Quantum Max Cut on a graph with 7 vertices and 9 edges

On 7 qubits, hᵢⱼ = (1 − SWAPᵢⱼ)/2 projects on a singlet. Bound the top eigenvalue λ of Σ hᵢⱼ over the 9 edges 1–2, 2–3, 2–4, 2–6, 3–4, 3–6, 4–5, 5–6, 6–7.

Bounds are rounded outwards (lower ones down, upper ones up). Percentages come from the printed bounds, and the share of λ that the matching achieves is rounded down.

Any state's score bounds λ from below. A maximum cut, {1,4,6} | {2,3,5,7}, misses 2–3, and scores 8/2 as a product state. Singlets on the matching 2–3, 4–5, 6–7 leave 1/4 on the other edges, and score 3 + 6/4 = 4.5.

From above, a star of d edges has Σh ≤ (d+1)/2, so the positive parts of 2⟨h⟩ − 1 form a fractional matching. Its dual, yᵢ + yⱼ ≥ 1 with y = 1 on {2,4,6} (0 elsewhere), gives λ ≤ (9 + 3)/2 = 6.

Squares of Hermitian operators are nonnegative, and expand by h² = h and {hᵢⱼ, hᵢₖ} = (hᵢⱼ + hᵢₖ − hⱼₖ)/2.
  (7 − 4h₁₂ − 3h₂₃ − 2(h₂₄ + h₂₆))² = 49 − 26h₁₂ − 21h₂₃ − 15(h₂₄ + h₂₆) − 6h₁₃ − 4(h₁₄ + h₁₆) − 3(h₃₄ + h₃₆) − 2h₄₆, weight 11
  (5 − 2h₂₄ − 3(h₃₄ + h₄₅))² = 25 − 10h₂₄ − 13.5(h₃₄ + h₄₅) − 3(h₂₃ + h₂₅) − 4.5h₃₅, weight 2
  (9 − 2h₂₄ − 5h₃₄ − 6h₄₅)² = 81 − 21h₂₄ − 45h₃₄ − 51h₄₅ − 5h₂₃ − 6h₂₅ − 15h₃₅, weight 5
  (6 − h₂₆ − 3(h₃₆ + h₅₆ + h₆₇))² = 36 − 6.5h₂₆ − 16.5(h₃₆ + h₅₆ + h₆₇) − 1.5(h₂₃ + h₂₅ + h₂₇) − 4.5(h₃₅ + h₃₇ + h₅₇), weight 6
  (10 − 2h₂₆ − 4h₃₆ − 5(h₅₆ + h₆₇))² = 100 − 22h₂₆ − 40h₃₆ − 47.5(h₅₆ + h₆₇) − 4h₂₃ − 5(h₂₅ + h₂₇) − 10(h₃₅ + h₃₇) − 12.5h₅₇, weight 4
The weighted sum is ≥ 0, with constant 11×49 + 2×25 + 5×81 + 6×36 + 4×100 = 1610. Dropping non-edges, each coefficient of −h should reach 289:
  1–2: 11×26 = 286, short by 3
  2–3: 11×21 + 2×3 + 5×5 + 6×1.5 + 4×4 = 287, short by 2
  2–4: 11×15 + 2×10 + 5×21 = 290
  2–6: 11×15 + 6×6.5 + 4×22 = 292
  3–4: 11×3 + 2×13.5 + 5×45 = 285, short by 4
  3–6: 11×3 + 6×16.5 + 4×40 = 292
  4–5: 2×13.5 + 5×51 = 282, short by 7
  5–6: 6×16.5 + 4×47.5 = 289
  6–7: 6×16.5 + 4×47.5 = 289
Since h ≤ 1, λ ≤ (1610 + 16)/289 < 5.6263.

Diagonalization certifies 5.32463 ≤ λ ≤ 5.32464. Measured from the lower end, the stars are 13% off and these squares 5.7%. At level k of a hierarchy, a semidefinite program finds the best sum of squares of degree-k polynomials in Paulis or swaps:
  Pauli level 1 (21 moments): λ ≤ 7.5001, 41% off
  swap level 1 (126 moments): λ ≤ 5.3485, 0.45% off
  Pauli level 2 (126 moments): λ ≤ 5.3314, 0.13% off
  swap level 2 (231 moments, 2 s): λ ≤ 5.32464, <0.001% off

Uncertified ⟨h⟩ at swap level 1 (in brackets, the top eigenstate): 0.92 (0.93) on 1–2, 0.24 (0.19) on 2–3, 0.43 (0.42) on 2–4, 0.42 (0.42) on 2–6, 0.66 (0.69) on 3–4, 0.60 (0.62) on 3–6, 0.77 (0.74) on 4–5, 0.63 (0.62) on 5–6, 0.69 (0.69) on 6–7.

Total spin 7/2 scores 0. For each lower total spin S, the top eigenvalue, and its bound from swap level 1 with ⟨hS²⟩ = S(S+1)⟨h⟩ imposed:
  S = 5/2, irrep [6,1], dimension 7 − 1 = 6: 2.869; bound 2.869
  S = 3/2, irrep [5,2], dimension 21 − 7 = 14: 4.656; bound 4.669
  S = 1/2, irrep [4,3], dimension 35 − 21 = 14: 5.325; bound 5.342
Only S = 1/2 has a bound reaching λ.

By the printed squares alone, the matching achieves 4.5/5.6263 ≥ 79.9% of λ.